Building a superpotential for a cored logarithmic potential, one function at a time

In the continuum in three dimensions, H = −∇² + V(r) (ħ = 1, mass ½), with V(r) = 10 ln(1 + r²). Bound the lowest level E with ℓ = 0 and with ℓ = 1 by factorizing H. Errors are relative to the kinetic energy.

Bounds are rounded outwards (lower ones down, upper ones up). Errors come from the printed numbers, unless stated otherwise.

For ℓ = 0 and any φ(r), let A = d/dr − 1/r + φ. On reduced radial functions H = A†A + L, where L = V + φ′ + 2φ/r − φ², so E ≥ inf L (Barta), as A†A ≥ 0. If the solution of Au = 0 has a finite norm and energy, it gives the upper bound ⟨L⟩. Maximizing inf L is a convex problem. Of 27 candidate terms, each step adds the one that does best and can be rounded and proved in interval arithmetic, with near ties going to the shorter formula. A few of the others, picked by rank, are compared with it, using unrounded and uncertified optima. The tables give each step's bounds, L at a few radii, and the time to round and prove the lower bound. Errors are measured from the middle of the node count's interval.

1. Alone, r/(4 + r²) leaves an error of 5.7%. Using r e^(−0.25r²) instead would make it 1.5 times as large, and using r/√(4 + r²) instead would make it 2.0 times as large. With φ = 10.7r/(4 + r²), L = 10 ln(1 + r²) + 32.1/(4 + r²) − 135.89r²/(4 + r²)² ≥ 7.82, tightest at r ≈ 0.78. Here u = r (4 + r²)^(−5.35).
2. Adding r/√(4 + r²) removes 71% of the error. That gain would be 71% as large with r e^(−r²), under 1% with 1/√r and under 1% with a constant. With φ = 5r/(4 + r²) + 2.81r/√(4 + r²), L = 10 ln(1 + r²) + 8.43/√(4 + r²) + 15/(4 + r²) − 7.8961r²/(4 + r²) − 30.91r²/(4 + r²)^(3/2) − 35r²/(4 + r²)² ≥ 7.957, tightest at r ≈ 1.0. Here u = r (4 + r²)^(−5/2) exp(−2.81√(4 + r²)).
3. Adding r/√(1 + r²) removes 94% of the error. That gain would be 97% as large with r/(1 + r²), 53% with e^(−0.5r) and 33% with 1/r. With φ = −1.4r/(4 + r²) + 4.42r/√(4 + r²) + 0.8146r/√(1 + r²), φ′ = 1.4(2 + r)(r − 2)/(4 + r²)² + 17.68/(4 + r²)^(3/2) + 0.8146/(1 + r²)^(3/2) and L ≥ 8.0108, tightest at r ≈ 0.53 and 1.2.
4. Adding r e^(−r²) removes 94% of the error. That gain would be 87% as large with r/(1 + r²). With φ = −1.84r/(4 + r²) + 4.98r/√(4 + r²) + 0.52658r/√(1 + r²) + 0.11487r e^(−r²), φ′ = 1.84(2 + r)(r − 2)/(4 + r²)² + 19.92/(4 + r²)^(3/2) + 0.52658/(1 + r²)^(3/2) + 0.11487(1 − 2r²)e^(−r²) and L ≥ 8.01386, tightest at r ≈ 0.40, 0.91 and 1.5.

A validated node count gives 8.01405175 < E < 8.01405176, with a kinetic energy near 3.42.
step | lower | error | upper | error | L(0.1) | L(0.41) | L(0.71) | L(1.1) | L(2) | time
1 | 7.82 | 5.7% | 8.046 | 0.93% | 8.02 | 7.94 | 7.83 | 8.03 | 11.61 | 10 ms
2 | 7.957 | 1.7% | 8.0157 | 0.048% | 7.970 | 8.014 | 8.001 | 7.963 | 9.350 | 30 ms
3 | 8.0108 | 0.095% | 8.014067 | 0.00045% | 8.0225 | 8.0121 | 8.0125 | 8.0119 | 8.175 | 80 ms
4 | 8.01386 | 0.0056% | 8.01405231 | 0.000016% | 8.01427 | 8.01388 | 8.01394 | 8.01398 | 8.0362 | 0.1 s

Refitting without one term multiplies the final unrounded error by 42 (r/(4 + r²)), 150 (r/√(4 + r²)), 59 (r/√(1 + r²)) and 18 (r e^(−r²)). At step 4 the dual optimum (uncertified), the lowest-energy distribution that these terms can't rule out, puts probabilities 0.398, 0.508 and 0.094 at r ≈ 0.410, 0.874 and 1.49. Its ⟨r⟩ ≈ 0.747 and ⟨V⟩ ≈ 4.60 compare with the true 0.745 and 4.60.

For ℓ = 1, L = V + φ′ + 4φ/r − φ².

1. Alone, r/(4 + r²) leaves an error of 7.2%. Using r/√(4 + r²) instead would make it 1.2 times as large, and using r e^(−0.2r) instead would make it 1.4 times as large. With φ = 10.4r/(4 + r²), L = 10 ln(1 + r²) + 52/(4 + r²) − 128.96r²/(4 + r²)² ≥ 12.16, tightest at r ≈ 1.1. Here u = r² (4 + r²)^(−5.2).
2. Adding r e^(−0.2r) removes 96% of the error. That gain would be 82% as large with r/√(25 + r²). With φ = 2.6r/(4 + r²) + 1.971r e^(−0.2r), L = 10 ln(1 + r²) + 9.855e^(−0.2r) − 0.3942r e^(−0.2r) − 3.884841r²e^(−0.4r) + 13/(4 + r²) − 10.2492r²e^(−0.2r)/(4 + r²) − 11.96r²/(4 + r²)² ≥ 12.507, tightest at r ≈ 0.66 and 1.4.
3. Adding r e^(−0.25r²) removes 52% of the error. That gain would be 16% as large with r/√(4 + r²). With φ = 5.3r/(4 + r²) + 1.74r e^(−0.2r) − 0.4466r e^(−0.25r²), φ′ = −5.3(2 + r)(r − 2)/(4 + r²)² + 0.348(5 − r)e^(−0.2r) + 0.2233(r² − 2)e^(−0.25r²) and L ≥ 12.5141, tightest at r ≈ 0.87 and 1.4.

A validated node count gives 12.5205334 < E < 12.5205335, with a kinetic energy near 5.01.
step | lower | error | upper | error | L(0.3) | L(0.68) | L(1) | L(1.4) | L(2) | time
1 | 12.16 | 7.2% | 12.607 | 1.7% | 12.88 | 12.46 | 12.17 | 12.46 | 14.53 | 20 ms
2 | 12.507 | 0.27% | not found | – | 12.623 | 12.509 | 12.517 | 12.508 | 12.632 | 40 ms
3 | 12.5141 | 0.13% | 12.520557 | 0.00047% | 12.654 | 12.5187 | 12.5145 | 12.5142 | 12.5337 | 70 ms

At step 3 the dual optimum (uncertified), the lowest-energy distribution that these terms can't rule out, puts probabilities 0.697 and 0.303 at r ≈ 0.839 and 1.58. Its ⟨r⟩ ≈ 1.06 and ⟨V⟩ ≈ 7.51 compare with the true 1.06 and 7.51.

These factorizations alone put the excitation energy between 4.5000 and 4.5067.